Gap at charge neutrality of a Dirac cone in an oblique superlattice with plane group p2

In the infinite plane, H = σ·p + U + mσz with p = −i∇ and

U = 0
m = 0.2 − 0.3 C₁ + 0.2 C₂
C₁ = cos x
C₂ = cos(x − y)

The coordinates are the phases of the reciprocal basis vectors b₁ and b₂, the second anticlockwise of the first, and energies are in units of ħ|b₁| times the cone's velocity. Reciprocal vectors G = (h, j) have integer entries, and |G|² = h² + 0.5hj + 1.5j². Number the bands in order as …, −1, 1, …, continuing from the bare cones. Bound Δ = min E₁(k) − max E₋₁(k). Γ is the point k = 0.

Bounds, including those on ‖W‖ and |k| below, are rounded outwards (lower ones down, upper ones up). Percentages and bounds on Δ come from the printed numbers.

Term-by-term estimates bound the two entries of W = U + mσz: −0.3 ≤ 0.2 − 0.3 C₁ + 0.2 C₂ ≤ 0.7 and −0.7 ≤ −0.2 + 0.3 C₁ − 0.2 C₂ ≤ 0.3. So ‖W‖ ≤ 0.7.

H has no lowest level, so a truncated matrix A gives no bound by itself. In the window |E| < 0.73, and for |k| ≤ 0.723, an omitted wave keeps a margin d = |G| − 0.723 − 0.7 − 0.73. If every d is positive, the omitted block of H − E has an inverse between ±1/d, even while W is being switched on. So by the Schur complement, with N states kept, bands −1 and 1 lie between levels N/2 and N/2 + 1 of A − R and the same levels of A + R, where R = Σ W|p⟩⟨p|W/d over the omitted states. A bound counts only if it falls inside the window. Where a coarse search puts the edges:

states | least d | E₋₁ at (0, 0), in A | certified | E₁ at (0, 0), in A | certified
18 | (√4 − 0.723) − 1.43 ≈ −0.15 | −0.1795 | no bound | 0.1795 | no bound
46 | (√9 − 0.723) − 1.43 ≈ 0.85 | −0.18019 | [−0.18021, −0.18016] | 0.18019 | [0.18016, 0.18021]

In A, E₋₁ is too high with 18 states, and E₁ is too low with 18 states. The lattice's symmetries, with the spin turned to match, leave 1/2 of the zone, a polygon with corners (3/23, −12/23), (−3/23, 12/23), (14/23, −10/23), (9/23, 10/23) and (9/23, −13/23).

k | bare cones | E₋₁ | E₁
(0, 0) | 0, 0 | [−0.181, −0.180] | [0.180, 0.181]
(1/2, 0) | −0.50, 0.50 | [−0.398, −0.396] | [0.396, 0.398]
(0, 1/2) | −0.61, 0.61 | [−0.615, −0.614] | [0.614, 0.615]
(1/2, −1/2) | −0.71, 0.71 | [−0.623, −0.622] | [0.622, 0.623]
(3/23, −12/23) | −0.63, 0.63 | [−0.619, −0.618] | [0.618, 0.619]
(14/23, −10/23) | −0.72, 0.72 | [−0.621, −0.619] | [0.619, 0.621]

A is affine in k. On a triangle, the top Ritz value of A + R in the centre's states up to band −1 is convex, and so greatest at a corner. Six triangles give E₋₁ ≤ −0.091:

corners | top Ritz value there
(0, 0), (−3/23, 12/23), (9/46, 5/23) | −0.091, −0.588, −0.353
(3/23, −12/23), (0, 0), (9/23, 10/23) | −0.211, −0.134, −0.282
(3/23, −12/23), (14/23, −10/23), (6/23, −1/23) | −0.543, −0.594, −0.205
(3/23, −12/23), (14/23, −10/23), (9/23, −13/23) | −0.581, −0.578, −0.619
(9/46, 5/23), (−3/23, 12/23), (9/23, 10/23) | −0.369, −0.565, −0.589
(6/23, −1/23), (14/23, −10/23), (9/23, 10/23) | −0.277, −0.409, −0.365

For E₁, add to A − R a large multiple of the projector on the centre's states up to band −1. By its rank, the least eigenvalue is still at most the level that bounds E₁. That is concave, and so least at a corner. Six triangles give E₁ ≥ 0.090:

corners | least eigenvalue there
(0, 0), (−3/23, 12/23), (9/46, 5/23) | 0.090, 0.588, 0.352
(3/23, −12/23), (0, 0), (9/23, 10/23) | 0.206, 0.134, 0.277
(3/23, −12/23), (14/23, −10/23), (6/23, −1/23) | 0.541, 0.593, 0.204
(3/23, −12/23), (14/23, −10/23), (9/23, −13/23) | 0.580, 0.577, 0.618
(9/46, 5/23), (−3/23, 12/23), (9/23, 10/23) | 0.369, 0.564, 0.588
(6/23, −1/23), (14/23, −10/23), (9/23, 10/23) | 0.277, 0.405, 0.361

Conversely, E₋₁ ≥ −0.180210 at Γ and E₁ ≤ 0.180210 there too, so Δ ≤ 0.360420. The slack is the distance to that, as a share of its size. Now bisect the worst cell repeatedly, each half keeping its parent's bound if that is better.

triangles | max E₋₁ ≤ | min E₁ ≥ | Δ ≥ | slack | time
6 + 6 | −0.091 | 0.090 | 0.181 | 50% | 53 ms
24 + 24 | −0.168 | 0.168 | 0.336 | 6.8% | 0.2 s
100 + 100 | −0.180161 | 0.180161 | 0.360322 | 0.027% | 1.0 s

So 0.360322 ≤ Δ ≤ 0.360420. Discarding the cells whose bounds rule them out puts the maximum within 0.008 of Γ and the minimum within 0.008 of Γ, up to symmetry.